Weighted clusters for the spin-1/2 XXZ model on the bilayer J₁–J₂ honeycomb lattice, J = (1, 1, 1), Δ = 2

Spins 1/2 sit on the infinite bilayer J₁–J₂ honeycomb lattice. Its 2D cell has four sites (A1 to A4), and A2(−1,0) is A2 shifted by (−1,0) cells. Each cell's 20 bonds form three symmetry classes:
class 1, J₁ = 1: A1–A2, A1–A2(−1,0), A1–A2(0,−1), A3–A4, A3–A4(1,0), A3–A4(0,1) (in a layer, making separate nets)
class 2, J₂ = 1: A1–A1(1,0), A1–A1(0,1), A1–A1(1,−1), A2–A2(1,0), A2–A2(0,1), A2–A2(1,−1), A3–A3(1,0), A3–A3(0,1), A3–A3(1,−1), A4–A4(1,0), A4–A4(0,1), A4–A4(1,−1) (in a layer, making separate nets)
class 3, J₃ = 1: A1–A4, A2–A3 (rungs, making dimers)
H = Σ J (SˣᵢSˣⱼ + SʸᵢSʸⱼ + Δ SᶻᵢSᶻⱼ) counts each bond once, with Δ = 2 and ħ = 1. Bound the ground-state energy per site, e.

Bounds are rounded outwards (lower ones down, upper ones up). Gaps and percentages come from the printed numbers.

Let t₁, t₂, t₃ be the means of ⟨SˣSˣ + SʸSʸ⟩ over each class and z₁, z₂, z₃ those of ⟨SᶻSᶻ⟩ over each class. Then e = 1.5 t₁ + 3t₂ + 0.5 t₃ + 3z₁ + 6z₂ + z₃. One bond splits by its total Sᶻ, with levels −1, 0, 0.5. Term by term, e ≥ −5 × 1 = −5.0000.

Any state bounds e from above. These repeat a unit along the given cell vectors, perhaps with commuting or disjoint gates on top, so that interval arithmetic can evaluate them on the infinite lattice.
optimized unit | repeated by | e ≤
eight unentangled spins | (1,0) (1,−2) | −1 + 10⁻⁶
eight spins with 40 commuting gates exp(−iθSᶻSᶻ), one a bond, in local axes | (1,0) (1,−2) | −1.1115
one 16-site cluster | (2,−2) (1,1) | −1.0746
one 16-site cluster joined by four 4-site gates | (2,0) (0,2) | −1.1052

For Anderson's cluster bound, spread one cell's total couplings, 6 for t₁, 12 for t₂, 2 for t₃, 12 for z₁, 24 for z₂ and 4 for z₃, over the matching terms in a cluster, to make an operator W. Averaged over its symmetry copies, ⟨W⟩ = 4e in the ground state, so e ≥ λ/4 for its lowest eigenvalue λ. The weights can be tuned, and other terms added with weights that cancel over equivalent places, since neither changes that average. These are six of 49 clusters tried with tuned weights, each the best trade-off of bound and simplicity in its size range, except V, picked as a weaker contrast:
I, a triangle with one of its 17 neighbours and one further site: A1, A2, A1(1,0), A1(0,1), A4(0,1)
II, a triangle with five of its 17 neighbours: A1, A2, A1(1,0), A3, A2(0,−1), A2(1,−1), A2(1,0), A2(−1,0)
III, a triangle with seven of its 17 neighbours: A1, A2, A1(1,0), A1(0,1), A1(1,−1), A3, A2(0,−1), A2(1,−1), A2(1,0), A2(−1,0)
IV, a class-1 bond with ten of its 14 neighbours: A1, A2, A3, A4, A1(1,0), A1(0,1), A2(−1,0), A2(0,−1), A1(1,−1), A1(−1,1), A2(1,−1), A2(−1,1)
V, a class-2 triangle with six of its 18 neighbours and three further sites: A1, A1(1,0), A1(1,−1), A2, A2(0,−1), A2(1,−1), A4, A4(1,0), A4(1,−1), A3, A3(0,−1), A3(1,−1)
VI, a triangle with eleven of its 17 neighbours: A1, A2, A1(1,0), A1(0,1), A1(1,−1), A3, A2(0,−1), A2(1,−1), A2(1,0), A2(−1,0), A2(0,1), A2(−1,1), A4, A4(1,0)

The table has certified lower bounds on e, with the number of free weights in brackets. The gap is from a row's best bound to the best trial state's energy, relative to that energy's magnitude, 1.1115.
cluster | sites | bonds by class | equal weights | tuned weights | added pair terms | added four-site terms | gap | seconds
I | 5 | 3+3+1 | −1.6831 | −1.5893 (4) | none free | −1.5885 (7) | 43% | <0.1
II | 8 | 6+8+1 | −1.7146 | −1.3468 (12) | −1.3465 (14) | −1.3199 (57) | 19% | 0.6
III | 10 | 9+12+1 | −1.6712 | −1.3149 (20) | −1.3012 (34) | not run | 17% | 1
IV | 12 | 12+14+2 | −1.6123 | −1.2976 (14) | −1.2938 (22) | not run | 16% | 3
V | 12 | 12+12+6 | −1.5700 | none free | none free | none free | 41% | 0.5
VI | 14 | 13+18+3 | −1.4905 | −1.2298 (34) | −1.2113 (78) | not run | 9.0% | 41
On VI, tuned weights close 69% of the gap from −1.4905 and added pair terms 4.9%. The 10 sites of III beat the 12 of V by 0.2688.

Number the sites of II from 1 to 8. Each row's terms share its weight evenly.
for | terms | equal weight | mean in a ground state of that W | tuned weight
t₁ | 1–2, 2–3 | 2 | 0.001 | 3.83
t₁ | 1–5, 3–6 | 2 | −0.002 | 1.15
t₁ | 1–8, 3–7 | 2 | −0.057 | 1.02
t₂ | 1–3 | 1.5 | −0.481 | 0.15
t₂ | 2–5, 2–6 | 3 | −0.002 | 5.56
t₂ | 2–7, 2–8 | 3 | −0.004 | 4.63
t₂ | 5–6 | 1.5 | −0.192 | 0.51
t₂ | 5–8, 6–7 | 3 | −0.378 | 1.15
t₃ | 2–4 | 2 | −0.499 | 2
z₁ | 1–2, 2–3 | 4 | 0.001 | 6.54
z₁ | 1–5, 3–6 | 4 | 0.007 | 2.34
z₁ | 1–8, 3–7 | 4 | −0.031 | 3.12
z₂ | 1–3 | 3 | −0.242 | 0.44
z₂ | 2–5, 2–6 | 6 | −0.0004 | 9.15
z₂ | 2–7, 2–8 | 6 | −0.001 | 8.62
z₂ | 5–6 | 3 | −0.149 | 0.92
z₂ | 5–8, 6–7 | 6 | −0.219 | 4.87
z₃ | 2–4 | 4 | −0.249 | 4
Equal weights let z₂ be −0.242 on 1–3 but −0.0004 on the equivalent 2–5. Tuning gives these two terms the weights 0.44 and 4.6, and both means become −0.075 in a mixture of the tuned W's lowest states. For total Sᶻ = 0, 1, 2, 3, 4, W's lowest levels are −5.2169, −5.3887, −5.3863, −4.9622, 10.0000. With these rounded weights, interval Cholesky factorization proves W ≥ −5.3888, so e ≥ −1.3472. The table's −1.3468 comes from a separate certificate, with the weights tuned to seven decimals.

The best lower bound is the table's entry for VI with added pair terms, whose certificate isn't printed. So −1.2113 ≤ e ≤ −1.1115, which is 0.1115 to 0.2113 below the unentangled state's −1.
uncertified mean | optimum of cluster VI | best trial state | difference × coefficient in e
t₁ | −0.0523 | −0.0322 | 0.0302
t₂ | −0.0786 | −0.0362 | 0.1272
t₃ | −0.1841 | −0.0735 | 0.0553
z₁ | −0.0573 | −0.0763 | −0.0570
z₂ | −0.0728 | −0.0767 | −0.0234
z₃ | −0.1963 | −0.2287 | −0.0324
The last column adds up to 0.0999, which differs from cluster VI's gap of 0.0998 owing to rounding.

Retuning cluster IV, without added terms, at other values of Δ gives these bounds, beside some of its uncertified means:
Δ | e ≥ | z₁ | z₂ | z₃
0.5 | −0.7985 | −0.03 | −0.05 | −0.10
1 | −0.9377 | −0.04 | −0.06 | −0.13
1.5 | −1.1070 | −0.05 | −0.07 | −0.16
2.5 | −1.5038 | −0.06 | −0.08 | −0.20
3 | −1.7204 | −0.07 | −0.08 | −0.22
4 | −2.1732 | −0.07 | −0.08 | −0.23
Used as a trial state at another Δ, the original ground state has energy e + (1.5 z₁ + 3z₂ + 0.5 z₃)(Δ − 2), which can't be below that row's bound. Since e ≤ −1.1115, Δ = 4 gives 1.5 z₁ + 3z₂ + 0.5 z₃ ≥ (−2.1732 + 1.1115)/2 ≥ −0.531 and Δ = 0.5 gives 1.5 z₁ + 3z₂ + 0.5 z₃ ≤ (−0.7985 + 1.1115)/(−1.5) ≤ −0.208.